A one-dimensional cluster ABC with contact forces

The real line holds one particle A of mass 2, one particle B of mass 1 and one particle C of mass 1. H = Σpᵢ²/2mᵢ + Σgᵢⱼδ(xᵢ − xⱼ) over three pairs (ħ = 1), where g(AB) = −3, g(AC) = 2 and g(BC) = −4. Is ABC stable, and where is the bottom E of its spectrum?

Decimal bounds, including those on the margin of stability, are rounded outwards (lower ones down, upper ones up). Percentages come from the printed bounds.

A pair of reduced mass μ has the cusp exp(−κ|x|), with κ = −μg: κ(AB) = 3 × 2/3 = 2, κ(AC) = −2 × 2/3 = −4/3 and κ(BC) = 4 × 1/2 = 2. So AB is bound at −½ × 2 × 3 = −3 and BC is bound at −½ × 2 × 4 = −4.

Hall–Post: the internal kinetic energy is the sum of the pairs' relative ones with weights (mᵢ + mⱼ)/4, and each weight divides that pair's energy. Dropping the AC repulsion leaves E ≥ −3/(3/4) − 4/(1/2) = −12.

Barta: E is at least the least Hψ/ψ of any positive ψ. The product ψ of the three cusps cancels every δ, and decays in each gap at the rate a = Σκ of the pairs spanning it. With vᵢ = −∂ᵢ ln ψ/mᵢ, the three orderings up to reflection have
ordering | a | v | Hψ/ψ = −Σ½mv² | probability
ABC | 2/3, 2/3 | −1/3, 0, 2/3 | −1/9 − 2/9 = −1/3 | 3/4
ACB | 2/3, 4 | −1/3, −10/3, 4 | −1/9 − 50/9 − 8 = −41/3 | 1/8
BAC | 4, 2/3 | −4, 5/3, 2/3 | −8 − 25/9 − 2/9 = −11 | 1/8
The least value, in ACB, proves E ≥ −41/3 ≥ −13.6667. The probabilities go as 1/Πa, and averaging gives E ≤ −10/3 ≤ −3.3333.

The v need not be a gradient. Squaring ∂ᵢ + mᵢvᵢ proves E ≥ −max Σ½mv² whenever the separation speeds of two neighbours, before and after their exchange, add up to at least −2g: 6 for AB, −4 for AC and 8 for BC. The optimum rounds to this, with v reversed and negated in mirror images.
ordering | v | Σ½mv²
ABC | −1.5, 0.06, 2.94 | 6.5736
ACB | 0, −2.55, 2.57 | 6.5537
BAC | −2.97, 1.47, 0.02 | 6.57155
In ACB, for instance, AC has −2.55 − 1.45 = −4 with CAB and CB has 5.12 + 2.88 = 8 with ABC. Hence E ≥ −6.5736.

For an upper bound, let the rate in a gap depend freely on the two groups that it separates: a = 1.6 for A–BC, 3.5 for B–AC and 1.7 for C–AB.
ordering | probability | v | Σ½mv² | contacts Σga
ABC | 0.5147 | −0.8, −0.1, 1.7 | 2.090 | −4.8 − 6.8 = −11.6
ACB | 0.2500 | −0.8, −1.9, 3.5 | 8.570 | 3.2 − 14 = −10.8
BAC | 0.2353 | −3.5, 0.9, 1.7 | 8.380 | −10.5 + 3.4 = −7.1
The unrounded entries give E ≤ −5.1511, and sums of 3, 8 and 24 such functions give −5.3251, −5.4716 and −5.4978 (0.47 s).

Against E ≤ −5.4978, relative gaps are 118% for Hall–Post, 149% for Barta and 19% for the unrounded v, whose bound is −6.5657 (5 ms). Dropping the AC repulsion lowers that to −7.695. Uncertified, the optimum's multipliers (and the trial state) give probability 0.317 (0.456) to ABC, 0.362 (0.280) to ACB and 0.321 (0.264) to BAC, while ⟨δ⟩ is 1.90 (1.72) for AB, 0.01 (0.67) for AC and 1.86 (1.80) for BC.

Thresholds are −4 for A + BC, −3 for C + AB and 0 for B + AC. So ABC is stable, by at least 1.4978 and at most 2.5657, against A + BC.